Bottom of the lowest band, from local energies, in a square lattice with plane group p4

A particle in the infinite continuum has H = −∇² + V, where

V = 2.5 C₁ − C₂ + 0.8 C₃
C₁ = cos x cos y
C₂ = cos 2x + cos 2y
C₃ = cos(2x + y) + cos(x − 2y)

Lengths are in units of a/2π and energies of (2πħ/a)²/2m, for a square of side a. Reciprocal vectors G = (h, j) have integer entries, and |G|² = h² + j². Bound the least energy E₀, which is measured from V's mean.

Bounds are rounded outwards (lower ones down, upper ones up). Percentages come from the printed numbers.

Term by term V ≥ −(2.5×1 + 1×2 + 0.8×2) = −6.1, and subdividing the cell proves V ≥ v = −4.51. To improve on E₀ ≥ −4.51, write H = (∇ + ∇S)†·(∇ + ∇S) + ε, with S real and periodic. Here ε = V + ∇²S − |∇S|² is the local energy of exp(−S). The first term is nonnegative and annihilates exp(−S), so min ε ≤ E₀ ≤ max ε (Barta).

Build S from C₁, C₂ and C₃. Each symmetrized wave C below has −∇²C = tC, so its coefficient in ∇Cᵢ·∇Cⱼ is that in CᵢCⱼ times (tᵢ + tⱼ − t)/2.

wave | t | size at most
C₁ | 2 | 1
C₂ | 4 | 2
C₃ | 5 | 2
C₄ = cos x + cos y | 1 | 2
C₅ = cos(2x − y) + cos(x + 2y) | 5 | 2
C₆ = cos 2x cos 2y | 8 | 1
C₇ = cos 3x + cos 3y | 9 | 2
C₈ = cos(3x + y) + cos(x − 3y) | 10 | 2
C₉ = cos(3x − y) + cos(x + 3y) | 10 | 2
C₁₀ = cos(3x + 2y) + cos(2x − 3y) | 13 | 2
C₁₁ = cos(3x − 2y) + cos(2x + 3y) | 13 | 2
C₁₂ = cos 4x + cos 4y | 16 | 2
C₁₃ = cos(4x + y) + cos(x − 4y) | 17 | 2
C₁₄ = cos(4x + 2y) + cos(2x − 4y) | 20 | 2

C₁² = 1/4 + (1/4) C₂ + (1/4) C₆, so |∇C₁|² = 1/2 − (1/2) C₆
C₁C₂ = C₁ + (1/4) C₈ + (1/4) C₉, so ∇C₁·∇C₂ = 2 C₁ − (1/2) C₈ − (1/2) C₉
C₁C₃ = (1/4) C₄ + (1/4) C₅ + (1/4) C₇ + (1/4) C₁₀, so ∇C₁·∇C₃ = (3/4) C₄ + (1/4) C₅ − (1/4) C₇ − (3/4) C₁₀
C₂² = 1 + 2 C₆ + (1/2) C₁₂, so |∇C₂|² = 4 − 2 C₁₂
C₂C₃ = (1/2) C₄ + (1/2) C₅ + (1/2) C₁₁ + (1/2) C₁₃, so ∇C₂·∇C₃ = 2 C₄ + C₅ − C₁₁ − 2 C₁₃
C₃² = 1 + C₉ + (1/2) C₁₄, so |∇C₃|² = 5 − (5/2) C₁₄

For S = s₁C₁ + s₂C₂ + s₃C₃, ε has mean −0.5 s₁² − 4 s₂² − 5 s₃², and its terms include C₁ times 2.5 − 2 s₁ − 4 s₁s₂, C₂ times −1 − 4 s₂ and C₃ times 0.8 − 5 s₃.

The coefficients 1.25, −0.25 and 0.16 would make ∇²S cancel V. Tuned for a term-by-term estimate, S = 0.34 C₁ − 0.13 C₂ + 0.16 C₃ gives
ε = −0.2534 + 1.9968 C₁ − 0.48 C₂ + 0.0016 C₄ + 0.0144 C₅ + 0.0578 C₆ + 0.0272 C₇ − 0.0442 C₈ − 0.0442 C₉ + 0.0816 C₁₀ − 0.0416 C₁₁ + 0.0338 C₁₂ − 0.0832 C₁₃ + 0.064 C₁₄.
The waves add up to at most 3.887 in size, so E₀ ≥ −4.15.

Tuned for the true minimum, S = 0.92 C₁ − 0.14 C₂ + 0.095 C₃ gives
ε = −0.546725 + 1.1752 C₁ − 0.44 C₂ + 0.325 C₃ − 0.0779 C₄ − 0.0171 C₅ + 0.4232 C₆ + 0.0437 C₇ − 0.1288 C₈ − 0.1288 C₉ + 0.1311 C₁₀ − 0.0266 C₁₁ + 0.0392 C₁₂ − 0.0532 C₁₃ + 0.0225625 C₁₄.
Subdivision proves −1.87 ≤ ε ≤ 1.1 everywhere.

Since min ε is concave in S, it can be maximized numerically, and then proved by subdivision. The listed waves join S in order of their terms' sizes in the last ε above. The shortfall is measured from the upper end of −1.4654 ≤ E₀ ≤ −1.4653, which Ritz's method and a Schur complement give in 448 fully symmetric functions (the ground state is positive, so it has that symmetry).

waves in S | rounded coefficients of C₁, C₂, C₃ | E₀ ≥ | relative shortfall | time
C₁, C₂ and C₃ | 0.93, −0.14, 0.095 | −1.87 | 28% | 38 ms
+ C₆, C₁₀ | 1.3, −0.12, 0.12 | −1.71 | 17% | 52 ms
+ C₄, C₈, C₉ | 1.3, −0.16, 0.13 | −1.61 | 9.9% | 52 ms
+ C₅, C₇, C₁₁, C₁₂, C₁₃, C₁₄ | 1.3, −0.15, 0.10 | −1.564 | 6.7% | 90 ms
+ 14 more from the previous row's ε | 1.5, −0.16, 0.12 | −1.499 | 2.3% | 0.4 s

Second-order perturbation theory gives −2.5²×(1/4)/2 − 1²×1/4 − 0.8²×1/5 ≈ −1.159, which is provably too high, by about 21% of |E₀|.

Scale V by λ, and compare the first row's bound and relative shortfall with those of the Schur complement on the 6 functions of least t, which lowers λV among the rest to a floor proved afresh for each λ. Barta's bounds use the unrounded coefficients.

λ | E₀ at most | floor of λV | rounded coefficients in S | Barta | Schur
0.25 | −0.084673 | −1.13 | 0.33, −0.057, 0.036 | −0.1658 (96%) | −0.084743 (0.083%)
1 | −1.4653 | −4.51 | 0.93, −0.14, 0.095 | −1.87 (28%) | −1.529 (4.3%)
4 | −11.46 | −18.1 | 2.1, −0.29, 0.21 | −11.97 (4.5%) | −15.0 (31%)
16 | −58.62 | −72.1 | 4.3, −0.59, 0.44 | −59.14 (0.89%) | −79.5 (36%)

Barta's bound is the higher only at λ = 4 and 16.